The vertical singlet–triplet gap of 1,4-azaborine, by partitioning

1,4-Azaborine, C₄H₆BN, is the planar ring NH–CH–CH–BH–CH–CH, numbered 1 to 6 in that order. The ring atoms lie on a circle in the yz plane, with z pointing from its centre to N1 and numbers increasing from +z towards +y, and outside bonds are radial. Its bonds, and their symmetric copies, are N1–C2 = 1.36, C2–C3 = 1.37, C3–B4 = 1.53, N–H = 1.01, C–H = 1.09 and B–H = 1.19 Å. Ĥ is the Coulomb Hamiltonian of 6 π electrons (36 more are frozen) in 6 orbitals: π₁² π₂² π₃² of Hartree–Fock (RHF) in cc-pVDZ, and the 3 virtual π combinations closest to the STO-3G space. Its rounded integrals define a finite-basis problem, not the continuum one. Energies are in mEh, with totals counted from E(RHF) = −234.116 Eh. The Fock levels are π₁ −572 (58% on N1), π₂ −350 (28% each on C2 and C6), π₃ −321 (27% each on C3 and C5), π₄ 222 (44% on B4), π₅ 265 (28% each on C3 and C5) and π₆ 465 (37% on B4). Percentages are uncertified weights of orbitals on atoms and, below, of vectors in excitations i → a of the RHF determinant (only the largest are listed). The active orbitals are then relaxed to minimize the mean energy of the two states below (CASSCF), and keep their names.

Bound G = E(triplet) − E(singlet) between the lowest states of each spin in these orbitals (labels in C₂v), from growing sets of perturbatively selected configurations. Bounds are rounded outwards. Widths are taken from the printed bounds; other table entries, intermediate steps and diagnostics use unrounded values.

As an exception, the bounds on G come from the printed bounds on the two energies. The Ritz bound U is rounded up.

Each set starts from the heaviest configuration in its spin's lowest state, as found by an untimed diagonalization. The kept configurations give a Ritz bound U, with residual r. Replacing Ĥ's block among the others by anything smaller gives a lower bound, as a small Schur complement. Two choices are a flat floor q, and a scaled diagonal U + κ(D − U), with D each configuration's mean energy. The best q and κ are found from that whole block, and proved by Cholesky factorizations. For small r, the scaled bound is usually about U − e₂/κ, where e₂ = Σr²/(D − U) is the second-order correction.

The singlet (95 ¹A₁ states) starts from RHF's occupations. Its largest second-order terms are 10.0 (π₂ π₃ → π₄ π₅), 8.86 (π₂² → π₅²) and 6.05 (π₃² → π₄²). With a residual norm of 197.85 and q = 166, the flat bound is 83.74 − √(82.26² + 197.85²) ≈ −130.6.
kept | ms | U | ‖r‖ | q | flat bound | e₂ | κ | scaled bound | state that limits κ
1 | 2 | 1.5 | 198 | 166 | −130.6 | 53.8 | 0.38 | −100.5 | 47% π₃ → π₄
3 | 2 | −7.9 | 181 | 204 | −112.3 | 42.4 | 0.47 | −83.4 | 15% π₃² → π₅²
7 | 2 | −26.7 | 147 | 213 | −102.1 | 21.9 | 0.52 | −67.8 | 42% π₃ → π₄
14 | 2 | −41.6 | 107 | 218 | −87.7 | 9.99 | 0.54 | −61.2 | 43% π₃ → π₄
25 | 2 | −50.2 | 54.2 | 235 | −63.5 | 2.10 | 0.59 | −54.3 | 51% π₃ → π₄
44 | 2 | −51.94 | 31.2 | 682 | −53.42 | 0.563 | 0.68 | −52.84 | 13% π₁ π₃² → π₄ π₅²
With 25 kept, the scaled bound is 1.7 under the uncertified −52.596, and the flat one 11. Plain U − e₂ is no bound: with 1 kept it gives −52.3, above that −52.596.

The triplet (93 ³A₁ states) starts from π₃ → π₄. Left outside is a state that is 85% π₂ → π₅, too low for a useful κ. With a residual norm of 176.24 and q = 148, the flat bound is 162.80 − √(14.80² + 176.24²) ≈ −14.1.
kept | ms | U | ‖r‖ | q | flat bound | e₂ | κ | scaled bound | state that limits κ
1 | 1 | 177.7 | 176 | 148 | −14.1 | – | – | – | 85% π₂ → π₅
5 | 2 | 148.3 | 159 | 323 | 53.0 | 36.4 | 0.45 | 81.2 | 58% π₁ → π₄
6 | 2 | 139.3 | 145 | 323 | 56.7 | 27.4 | 0.46 | 83.0 | 57% π₁ → π₄
15 | 2 | 127.1 | 112 | 346 | 76.8 | 14.0 | 0.52 | 100.4 | 39% π₁ → π₄
31 | 2 | 119.8 | 83.0 | 362 | 86.1 | 6.78 | 0.58 | 107.0 | 17% π₁ → π₆
42 | 2 | 113.8 | 46.5 | 379 | 103.3 | 1.72 | 0.66 | 110.6 | 15% π₁ π₂ → π₅ π₆
With 31 kept, the scaled bound is 4.6 under the uncertified 111.582, and the flat one 25. Plain U − e₂ is no bound: with 5 kept it gives 111.9, above that 111.582. Ignoring the signs outside the kept 31, as Gershgorin's discs do, would cut κ from 0.58 to 0.10.

Factorizations show that no other symmetry of either spin in this space falls below its bound. Row by row, with the better lower bound, G lies in [−15.6, 278.2], [89.1, 231.7], [109.7, 207.1], [142.0, 188.3], [157.2, 174.1] and [162.54, 166.64]. The last is [4.42, 4.54] eV, with a width of 2.5% of the uncertified |G| = 164.2 mEh. In this space the singlet is lower, as row 2 is the first to show.